Critical couplings of the finite-range well 1 + r in two dimensions, from Birman–Schwinger traces

In the continuum in two dimensions, H = −∇² − g v(r) (ħ = 1, mass ½), with v(r) = 1 + r for r < 1 and v = 0 beyond. Bound states with |m| = 1 appear at couplings g₁ < g₂ < …. Bound the first two from the sums Tₙ = Σⱼ gⱼ⁻ⁿ, then repeat for |m| = 2 and for |m| = 3.

Bounds are rounded outwards (lower ones down, upper ones up). Percentages come from the printed numbers.

At zero energy the radial function is r f, with f″ + 3f′/r = −g v f and f(0) = 1. It joins 1/r at r = 1 when the Jost function D(g) = f(1) + f′(1)/2 vanishes. In f = Σ(−g)ⁿfₙ, with f₀ = 1, the step from v fₙ to fₙ₊₁ turns r^p into r^(p+2)/((p + 2)(p + 4)). With D = Σ(−g)ⁿdₙ, so that dₙ₊₁ = ∫₀¹ r v fₙ dr/2:

v f₀ = 1 + r
f₁ = r²/8 + r³/15
d₁ = 1/4 + 1/6 = 5/12 ≈ 0.4166667
v f₁ = r²/8 + 23r³/120 + r⁴/15
f₂ = r⁴/192 + 23r⁵/4200 + r⁶/720
d₂ = 1/64 + 23/1200 + 1/180 = 581/14400 ≈ 0.04034722
v f₂ = r⁴/192 + 359r⁵/33600 + 173r⁶/25200 + r⁷/720
f₃ = r⁶/9216 + 359r⁷/2116800 + 173r⁸/2016000 + r⁹/71280
d₃ = 1/2304 + 359/470400 + 173/403200 + 1/12960 = 4327/2540160 ≈ 0.001703436
d₄ ≈ 0.00004012513, d₅ ≈ 6.023033×10⁻⁷

Decimals are shown rounded, and later steps use unrounded values. D is the determinant Π(1 − g/gⱼ) of a positive kernel, so T₁ = d₁, T₂ = d₁T₁ − 2d₂, and so on by Newton's identities:

T₂ = 25/144 − 581/7200 = 223/2400 ≈ 0.09291667
T₃ = 223/5760 − 581/34560 + 4327/846720 = 5083/188160 ≈ 0.02701424
T₄ = 5083/451584 − 129563/34560000 + 4327/6096384 − 7308347/45534720000 ≈ 0.008056270
T₅ ≈ 0.002411400

Positivity means Tₙ^(−1/n) < g₁ < Tₙ₋₁/Tₙ. By Bonferroni's inequalities, the first zero of D cut off at order n is a lower bound for odd n and an upper one for even n. A validated node count gives 3.3385540 < g₁ < 3.3385541, and brackets give each printed bound's relative error, from the middle of that interval.

n | Tₙ^(−1/n) | Tₙ₋₁/Tₙ | zero at order n
1 | 2.40 (28%) | none | 2.40 (28%)
2 | 3.280 (1.8%) | 4.49 (34%) | 3.80 (14%)
3 | 3.3327 (0.18%) | 3.44 (3.0%) | 3.315 (0.71%)
4 | 3.33784 (0.021%) | 3.354 (0.46%) | 3.3398 (0.037%)
5 | 3.338459 (0.0028%) | 3.3410 (0.073%) | 3.338511 (0.0013%)

Four traces also define a 2×2 Ritz problem, (T₁ − gT₂)(T₃ − gT₄) = (T₂ − gT₃)², or g² − 45.05576g + 139.5473 = 0. Its roots G₁ ≈ 3.34565 and G₂ ≈ 41.710 give g₁ ≤ 3.3457, 2.2 times closer than T₃/T₄, and g₂ ≤ 41.8. Taking G₂⁻⁴ ≈ 3.30×10⁻⁷ out of T₄ raises that trace's bound from 3.337847 to g₁ ≥ 3.337881, which removes 4.8% of its error. Taking G₁⁻² ≈ 0.089339 out of T₂ gives g₂ ≥ 16.7, which is 15% below the node count's g₂ ≈ 19.704.

For |m| = 2, the divisor is (p + 2)(p + 6) and D = f(1) + f′(1)/4:
v f₀ = 1 + r
f₁ = r²/12 + r³/21
d₁ = 1/8 + 1/12 = 5/24 ≈ 0.2083333
v f₁ = r²/12 + 11r³/84 + r⁴/21
f₂ = r⁴/384 + 11r⁵/3780 + r⁶/1260
d₂ = 1/192 + 11/1680 + 1/504 = 277/20160 ≈ 0.01374008
v f₂ = r⁴/384 + 667r⁵/120960 + r⁶/270 + r⁷/1260
f₃ = r⁶/23040 + 667r⁷/9313920 + r⁸/25920 + r⁹/147420
d₃ = 1/9216 + 667/3386880 + 1/8640 + 1/45360 = 9007/20321280 ≈ 0.0004432300
d₄ ≈ 8.478374×10⁻⁶
T₂ = 25/576 − 277/10080 = 107/6720 ≈ 0.01592262
T₃ = 107/32256 − 277/96768 + 9007/6773760 = 1343/752640 ≈ 0.001784386
T₄ = 1343/3612672 − 29639/135475200 + 9007/97542144 − 5913041/174356582400 ≈ 0.0002113950
Then g² − 85.90388g + 649.7931 = 0, so 8.293 ≤ g₁ ≤ 8.383 and, from T₂, 24.3 ≤ g₂ ≤ 77.6.

For |m| = 3, the divisor is (p + 2)(p + 8) and D = f(1) + f′(1)/6:
v f₀ = 1 + r
f₁ = r²/16 + r³/27
d₁ = 1/12 + 1/18 = 5/36 ≈ 0.1388889
v f₁ = r²/16 + 43r³/432 + r⁴/27
f₂ = r⁴/640 + 43r⁵/23760 + r⁶/1944
d₂ = 1/384 + 43/12960 + 1/972 = 1081/155520 ≈ 0.006950874
v f₂ = r⁴/640 + 641r⁵/190080 + 497r⁶/213840 + r⁷/1944
f₃ = r⁶/46080 + 641r⁷/17297280 + 71r⁸/3421440 + r⁹/262440
d₃ = 1/23040 + 641/7983360 + 497/10264320 + 1/104976 = 234917/1293304320 ≈ 0.0001816409
d₄ ≈ 2.928807×10⁻⁶
T₂ = 25/1296 − 1081/77760 = 419/77760 ≈ 0.005388374
T₃ = 419/559872 − 1081/1119744 + 234917/431101440 = 70681/215550720 ≈ 0.0003279089
T₄ ≈ 0.00004554290 − 0.00003745391 + 0.00002522791 − 0.00001171523 ≈ 0.00002160167
Then g² − 138.9890g + 1860.383 = 0, so 14.668 ≤ g₁ ≤ 15.01 and, from T₂, 32.4 ≤ g₂ ≤ 124.0.

In these two cases node counts give g₁ ≈ 8.3048 and 14.721, and g₂ ≈ 30.799 and 43.343, so g₂/g₁ goes from 5.90 to 3.71 and 2.94. Bargmann's 1/T₁ now falls short of g₁ by 42% and 51%, and T₂^(−1/2) by 4.6% and 7.5%. Since 15.01 < 16.7, the first |m| = 3 level binds before the second |m| = 1 level.